The quadrupole moment Θ_zz of CaCl from density matrices under an energy cap

CaCl has a bond of 2.45 Å, with z pointing from Ca to Cl. Ĥ is the Coulomb Hamiltonian of 9 electrons (28 more are frozen) in 8 orbitals: 9σ² 10σ² 4π⁴ 11σ¹ of Hartree–Fock (ROHF) in cc-pVTZ, and the 3 virtual combinations closest to the ANO-RCC-MB space. Its rounded integrals define a finite-basis problem, not the continuum one. Energies are in mEh, with totals counted from E(ROHF) = −1136.378 Eh. The spin-averaged Fock levels are 9σ −1001 (90% on Cl), 10σ −436 (96% on Cl), 4π −412 (98% on Cl), 11σ −101 (99% on Ca), 5π 60 (98% on Ca) and 12σ 146 (90% on Ca). Percentages are uncertified weights of orbitals on atoms and, below, of vectors in excitations i → a of the ROHF determinant (only the largest are listed).

ψ is the lowest of 616 ²A₁ states (in C₂v), and A is the quadrupole moment Θ_zz, ½Σq(3z² − r²) over all charges q, about the centre of nuclear charge (in ea₀²). Operators are projected on these states. Enclose ⟨A⟩ in ψ by semidefinite programs over the 352 elements of the spin-averaged one- and two-electron density matrices, given the electron number N, the spin S and an upper bound U on the energy. Only the mean of S² is imposed, which is weaker than working in the state of largest S_z. Bounds are rounded outwards. Widths are taken from the printed bounds; other table entries, intermediate steps and diagnostics use unrounded values.

The one-electron matrix of A has the rounded eigenvalues −22.74, −11.75, −5.26 (×2), −2.51, 0.88 (×2), 3.04, and the nuclei and frozen electrons add 52.93. Filling the unrounded ones from either end with 5 up spins and 4 down spins gives A₋ = −39.6 ≤ A ≤ A₊ = 52.3. Shell by shell, ROHF gives 52.930 (nuclei and frozen electrons) − 2×5.886 (9σ) − 2×7.835 (10σ) − 4×4.732 (4π) − 14.478 (11σ) ≈ −7.92. Every state has ⟨O†O⟩ ≥ 0 for O ~ aa (D), a†a† (Q) and a†a (G), and ⟨O†O + OO†⟩ ≥ 0 for aaa (T1) and a†aa (T2). For O ~ a†a that keep its spin and spatial symmetry, the eigenstate ψ also obeys 8 Brillouin equations ⟨[Ĥ, O]⟩ = 0 (B) and, being the lowest, stability, ⟨[O†, [Ĥ, O]]⟩ ≥ 0 (St). So ⟨A⟩ lies between the extremes of A over all density matrices that pass these tests and have ⟨Ĥ⟩ ≤ U; no gap is needed. With U = −2.53, from full CI, verified dual solutions give these intervals, whose widths are in units of 0.311, the distance from ROHF's −7.918 to the uncertified true −7.607:
conditions | largest block | seconds | energy ≥ | ⟨A⟩ | width
D and occupations ≤ 2 | 16 | 0.55 | −1760 | [A₋, 44.5] | 270
DQ | 16 | 0.73 | −8.4 | [−11.0, −2.0] | 29
DQG | 24 | 1.5 | −2.98 | [−8.8, −6.3] | 8.0
DQG + B | 24 | 1.7 | −2.98 | [−7.79, −7.31] | 1.5
DQG + T1 + T2 | 160 | 36 | −2.595 | [−8.05, −7.14] | 2.9
DQG + T1 + T2 + B | 160 | 35 | −2.595 | [−7.69, −7.50] | 0.61

B removes 81% of the DQG width. It cannot raise the energy bound, since the relaxed set is closed under orbital rotations. T1 and T2 take the distance from that bound to U from 0.45 to 0.065, for which a square-root law predicts a width of 2.5×√(0.065/0.45) ≈ 0.95; it is 0.91. Keeping occupations between 0 and 2, DQG + B gives [−8.2, −1.0] without D, [−8.0, −6.8] without Q and [−8.2, −4.8] without G.

On states of this N and S, with the squares O†O sorted by O's spin, the DQG certificates read, with rounded multipliers, A + 8.8 ⪰ 1.29(U − Ĥ) + squares, whose mean in ψ includes 56% from singlet G, 29% from triplet G and 8.6% from singlet D; and −6.3 − A ⪰ 1.38(U − Ĥ) + squares, whose mean in ψ includes 59% from singlet G, 22% from triplet G and 10% from singlet D. DQG's extreme one-electron density matrices (uncertified) differ most in:
element | of A | at the minimum | in ψ | at the maximum
11σ–12σ | 11.71 | −0.038 | 0.006 | 0.052
4π–5π | 1.73 | 0.008 | 0.015 | 0.028
10σ–12σ | 2.72 | −0.003 | 0.006 | 0.015
10σ–11σ | 0.23 | 0.011 | 0.010 | 0.017
The minimum has |⟨[Ĥ, O]⟩| = 18 for the rotation of 11σ into 12σ, and a violated doublet T2 condition, led by a†(5π) a(11σ) a(12σ). The maximum has |⟨[Ĥ, O]⟩| = 18 for the rotation of 11σ into 12σ, and a violated doublet T2 condition, led by a†(12σ) a(12σ) a(10σ).

Looser caps give these intervals, beside the extremes over genuine states under the same cap:
cap U | all ²A₁ states (uncertified) | DQG | DQG + B | DQG + B + St
none | – | [A₋, 52.3] | [−31.7, 45.4] | [−22.4, 34.2]
0 (ROHF) | [−10.3, −4.7] | [−10.5, −4.3] | [−8.2, −6.8] | [−8.2, −6.8]
−2.4 (CISD) | [−8.3, −7.0] | [−8.9, −6.1] | [−7.83, −7.28] | [−7.83, −7.28]
−2.53 (full CI) | [−7.70, −7.51] | [−8.8, −6.3] | [−7.79, −7.31] | [−7.79, −7.31]

Under the ROHF and CISD caps, DQG + B gives a narrower interval than perfect knowledge of which density matrices belong to states would. With no cap, B and St leave 62% of DQG's interval, and B alone 84%. The ROHF value, −7.918, is first excluded by DQG + B, and DQG + T1 + T2 + B proves that correlation in this space raises ⟨A⟩ by 0.22 to 0.42 ea₀². ⟨A⟩ is negative, as DQ is the first to prove.